Jaynes–Cummings–Hubbard model on the sodalite net at filling 1/2

Each site of the infinite sodalite net (the corners and edges of space-filling truncated octahedra) holds any number of photons a, and one two-level atom with lowering operator σ, so that n = a†a + σ†σ counts excitations. A site has 4 neighbours.
H = −Σ_⟨ij⟩ K_ij + Σ u_i, with K_ij = a_i†a_j + h.c. and u = −20(a†σ + σ†a).
Bound e, the lowest energy per site at mean density ⟨n⟩ = 1/2.

Bounds and percentage ranges are rounded outwards (lower ends down, upper ends up), and the tail's coefficients down. Gaps and other percentages come from the printed numbers.

Anderson's bound writes H as a sum of overlapping cluster Hamiltonians h, each at least its lowest level. A chemical potential handles the density: replacing u by v = u + 20n shifts e by 10. Each h conserves N = Σ n, so small N can be diagonalized (levels at or near the minimum are rounded down, to certified floors). For the tail of large N, h is bounded by a sum of one-site floors, since ±K_ij ≤ n_i + n_j, and a tangent to the lower polariton, −20√n, gives u ≥ −45/4 − (80/9)n.
A bond has h = −K₁₂ + ¼(v₁ + v₂). On |σ, σ⟩, |a, σ⟩, |a, a⟩, |aσ, 0⟩, |a², 0⟩ (symmetrized) it is [10, −5√2, 0, 0, 0; −5√2, 10, −5√2, −1, 0; 0, −5√2, 10, 0, −2; 0, −1, 0, 10, −5√2; 0, 0, −2, −5√2, 10]. For N = 0…3 the lowest levels are 0, −0.525, −0.448, 1.201. For whole n the floor is (16/9)n − 2.8125 ≥ 1.7n − 2.8125 on each end, so h ≥ 1.7N − 5.625, which is at least 1.175 from N = 4 on. So e ≥ −10 + 2 × (−0.525) ≥ −11.050.

For the star of bonds around a site, let h be 0.51u + 10.5n at the centre, plus the mean of 0.49u + 10.18n − 2K over its 4 neighbours. For N = 0…5 the lowest levels are 0, −0.34, −0.4492, −0.438, −0.305, 0.05, and none is below 1.056 from there to N = 11. For whole n the floor is (119/30)n − 5.7375 ≥ 0.92n − 5.7375 on the centre and 0.95611n − 1.3782 ≥ 0.92n − 1.3782 on each of 4 tips, so h ≥ 0.92N − 11.2503, which is at least −0.2103 from N = 12 on. The stars add up to H with u replaced by u + 20.68n, so e ≥ −10.34 − 0.4492 ≥ −10.790.

Trial states bound e from above. The best Gutzwiller product of one-site states that was found has probabilities P(0), P(1), … ≈ 0.513, 0.474, 0.013, <0.001, … with |⟨a⟩| = 0.46 and |⟨σ⟩| = 0.38. From its unrounded amplitudes, on-site energy −9.8237 and hopping −0.8376 give e ≤ −10.661. Products of clusters of 2 sites, holding 1/4 of the bonds, give −10.670. Those of 4 sites, holding 1/2 of the bonds, give −10.680.

In the table, a cluster's bonds first have equal weights within a class, each with its share of its ends. Then each u, n and bond gets its own weight. The chemical potential is optimized for every entry. Sectors up to the listed N are certified one by one, on symmetric states, which hold the lowest level by Perron–Frobenius. Gaps from the reweighted bounds to −10.680 are relative to T = 0.847, the size of the hopping energy in the cluster product.
clusters | sites | N ≤ | states in the largest sector | e ≥ (equal) | e ≥ (reweighted) | gap | seconds
bonds | 2 | 18 | 37 | −11.050 | −11.050 | 44% | 0.09
pairs of adjacent bonds | 3 | 7 | 106 | −10.852 | −10.851 | 20% | 0.3
4-rings | 4 | 8 | 215 | −10.846 | −10.846 | 20% | 0.1
stars | 5 | 12 | 1868 | −10.783 | −10.783 | 12% | 0.9

For the stars, leaving the weights of n or of u unoptimized gives −10.783 or −10.783. With all weights free, also making equivalent sites agree on every P(n) up to n = 4 adds nothing visible. At the reweighted optimum (−10.783) the 5-site cluster has N = 2 and 3 with weights 0.50 and 0.50, and P(n) ≈ 0.510, 0.480, 0.010, <0.001, … on a site of degree 4, against 0.512, 0.476, 0.012, <0.001, … in the cluster product. Thus −10.783 ≤ e ≤ −10.680, and the Gutzwiller bound is too high by 2.2% to 15% of T.

With the hopping scaled by s, using reweighted stars:
s | e ≥ | Gutzwiller e ≤
1/4 | −10.165 | −10.134
1/2 | −10.352 | −10.287
3/4 | −10.558 | −10.463
5/4 | −11.024 | −10.881
3/2 | −11.280 | −11.122
2 | −11.832 | −11.657
As e is concave in s, the true hopping energy at s = 1 is at least (−11.832 + 10.68)/1 = −1.152 and at most (−10.68 + 10.165)/0.75 < −0.686.